Bound states of a network with nine attractive vertices and three leads

The wires are AC, BD, DF, FI, GH of length 1; AB, EG, GI, IJ, JK of length 2; AK, CE, EF, HK of length 3. Half-infinite leads start at E, I and K. A continuous ψ has the energy ∫ψ′² + Σαψ(vertex)², with α = −1 at A, B, C, D, E, F, G, H and J; α = 0 at I and K. Count the levels λ = −κ² below the continuum, and bound them.

Bounds on λ and κ are rounded outwards (lower ones down, upper ones up), and for the supersolution κ coth κℓ is rounded down and κ/sinh κℓ up. Percentages and factors come from the printed bounds, and are rounded up.

For given vertex values, named after the vertices, the least energy is approached with ψ linear on the wires and nearly constant on the leads:

5A²/6 + B²/2 + C²/3 + D² + E²/6 + 4F²/3 + G² + H²/3 + 2I² + 7K²/6 − AB − 2AC − 2AK/3 − 2BD − 2CE/3 − 2DF − 2EF/3 − EG − 2FI − 2GH − GI − 2HK/3 − IJ − JK
= (1/2)(B − A − 2D)² + (1/3)(C − 3A − E)² − (D + A + F)² + (1/3)(H − 3G − K)² − (5/3)(A + 3E/5 − 3F/5 + K/5)² + (13/30)(E − 28F/13 − 15G/13 + 6K/13)² + (12/13)(F − 7G/6 − 13I/12 + K/4)² − (23/6)(G + 10I/23 + 3K/23)² + (151/92)(I − 46J/151 + 43K/151)² − (23/151)(J + 54K/23)² + (35/23)K².

With four negative squares, there are exactly four negative levels.

Cutting every wire at its midpoint lowers all levels, and forcing ψ = 0 at a vertex's neighbours raises the lowest. Either way, each attractive vertex is left at the centre of a star, whose κ solves one equation.

vertex | cut star | pinned star
A | κ[tanh(κ/2) + tanh(κ) + tanh(3κ/2)] = 1, κ ≤ 0.627 | unbound: Σ1/ℓ = 11/6 ≥ 1
B | κ[tanh(κ/2) + tanh(κ)] = 1, κ ≤ 0.888 | unbound: Σ1/ℓ = 3/2 ≥ 1
C, H | κ[tanh(κ/2) + tanh(3κ/2)] = 1, κ ≤ 0.816 | unbound: Σ1/ℓ = 4/3 ≥ 1
D | κ[2 tanh(κ/2)] = 1, κ ≤ 1.044 | unbound: Σ1/ℓ = 2 ≥ 1
E | κ[1 + tanh(κ) + 2 tanh(3κ/2)] = 1, κ ≤ 0.406 | unbound: Σ1/ℓ = 7/6 ≥ 1
F | κ[2 tanh(κ/2) + tanh(3κ/2)] = 1, κ ≤ 0.693 | unbound: Σ1/ℓ = 7/3 ≥ 1
G | κ[tanh(κ/2) + 2 tanh(κ)] = 1, κ ≤ 0.67 | unbound: Σ1/ℓ = 2 ≥ 1
J | κ[2 tanh(κ)] = 1, κ ≤ 0.772 | unbound: Σ1/ℓ = 1 ≥ 1

So λ₁ ≥ −1.09. No pinned star binds, though the network does.

For given vertex values, the least energy plus κ²∫ψ² is a quadratic form. Its matrix Q has the diagonal α + κ×(leads) + Σκ coth κℓ and the off-diagonals −κ/sinh κℓ. At κ = 0.77, (κ coth κℓ, κ/sinh κℓ) is (1.190, 0.908) for ℓ = 1; (0.844, 0.347) for ℓ = 2; (0.785, 0.155) for ℓ = 3. Rounded down and applied to (20, 50, 20, 49, 4, 24, 5, 5, 7, 5, 2), Q gives

A: 1.819×20 − 0.347×50 − 0.908×20 − 0.155×2 = 0.56
B: 1.034×50 − 0.347×20 − 0.908×49 = 0.268
C: 0.975×20 − 0.908×20 − 0.155×4 = 0.72
D: 1.380×49 − 0.908×(50 + 24) = 0.428
E: 2.184×4 − 0.155×(20 + 24) − 0.347×5 = 0.181
F: 2.165×24 − 0.908×(49 + 7) − 0.155×4 = 0.492
G: 1.878×5 − 0.347×(4 + 7) − 0.908×5 = 1.033
H: 0.975×5 − 0.908×5 − 0.155×2 = 0.025
I: 3.648×7 − 0.908×24 − 0.347×(5 + 5) = 0.274
J: 0.688×5 − 0.347×(7 + 2) = 0.317
K: 3.184×2 − 0.155×(20 + 5) − 0.347×5 = 0.758

Such a positive vector with no negative row (a supersolution) makes Q positive semidefinite, so λ₁ ≥ −0.5929. In general Q has one negative pivot for each level below −κ². Take the pivots from A to K.

At κ = 0.762 they are 1.80, 0.957, 0.473, 0.450, 2.10, 0.277, 1.80, 0.504, 0.382, 0.358, 0.572, and at 0.761 the negative one is J's −0.093, so −0.5807 ≤ λ₁ ≤ −0.5791.
At κ = 0.568 they are 1.41, 0.687, −0.034, 4.10, 1.45, 1.52, 1.38, 0.062, 1.47, 0.285, 0.114, and at 0.567 the negative ones are C's −0.037 and K's −0.067, so −0.3227 ≤ λ₂ ≤ −0.3214.
At κ = 0.511 they are 1.31, 0.612, −0.210, 0.786, 1.19, 0.418, 1.21, −0.112, 0.762, 0.092, 0.323, and at 0.51 the negative ones are C's −0.21, H's −0.12 and K's −4.1, so −0.2612 ≤ λ₃ ≤ −0.2601.
At κ = 0.36 they are 1.08, 0.431, −0.792, −0.0090, 13.0, 7.75, 0.985, −0.476, 2.85, 0.093, 0.028, and at 0.359 the negative ones are C's −0.80, D's −0.012, H's −0.48 and K's −0.0013, so −0.12960 ≤ λ₄ ≤ −0.12888.

Against those upper bounds, κ² of the deepest cut stars overstates the binding energies by at most 89%, a factor of 2.5, a factor of 2.6 and a factor of 5.2, and the supersolution, with κ set just above the numerical ground state's, overstates the first by at most 2.4%.

With R the inverse of the zero-energy form's matrix, changing one α by −1/Rᵥᵥ makes that form singular, and a level passes through zero.

vertex | α | Rᵥᵥ | the count becomes
A | −1 | 5/14 | 5 for α < −19/5
B | −1 | 17/14 | 5 for α < −31/17 ≈ −1.82
C | −1 | −61/70 | 3 for α ≥ 9/61 ≈ 0.148
D | −1 | −4/7 | 3 for α ≥ 3/4
E | −1 | 247/35 | 5 for α < −282/247 ≈ −1.14
F | −1 | 19/14 | 5 for α < −33/19 ≈ −1.74
G | −1 | −1/5 | 3 for α ≥ 4
H | −1 | 107/35 | 5 for α < −142/107 ≈ −1.33
I | 0 | 23/35 | 5 for α < −35/23 ≈ −1.52
J | −1 | −103/35 | 3 for α ≥ −68/103 ≈ −0.660
K | 0 | 23/35 | 5 for α < −35/23 ≈ −1.52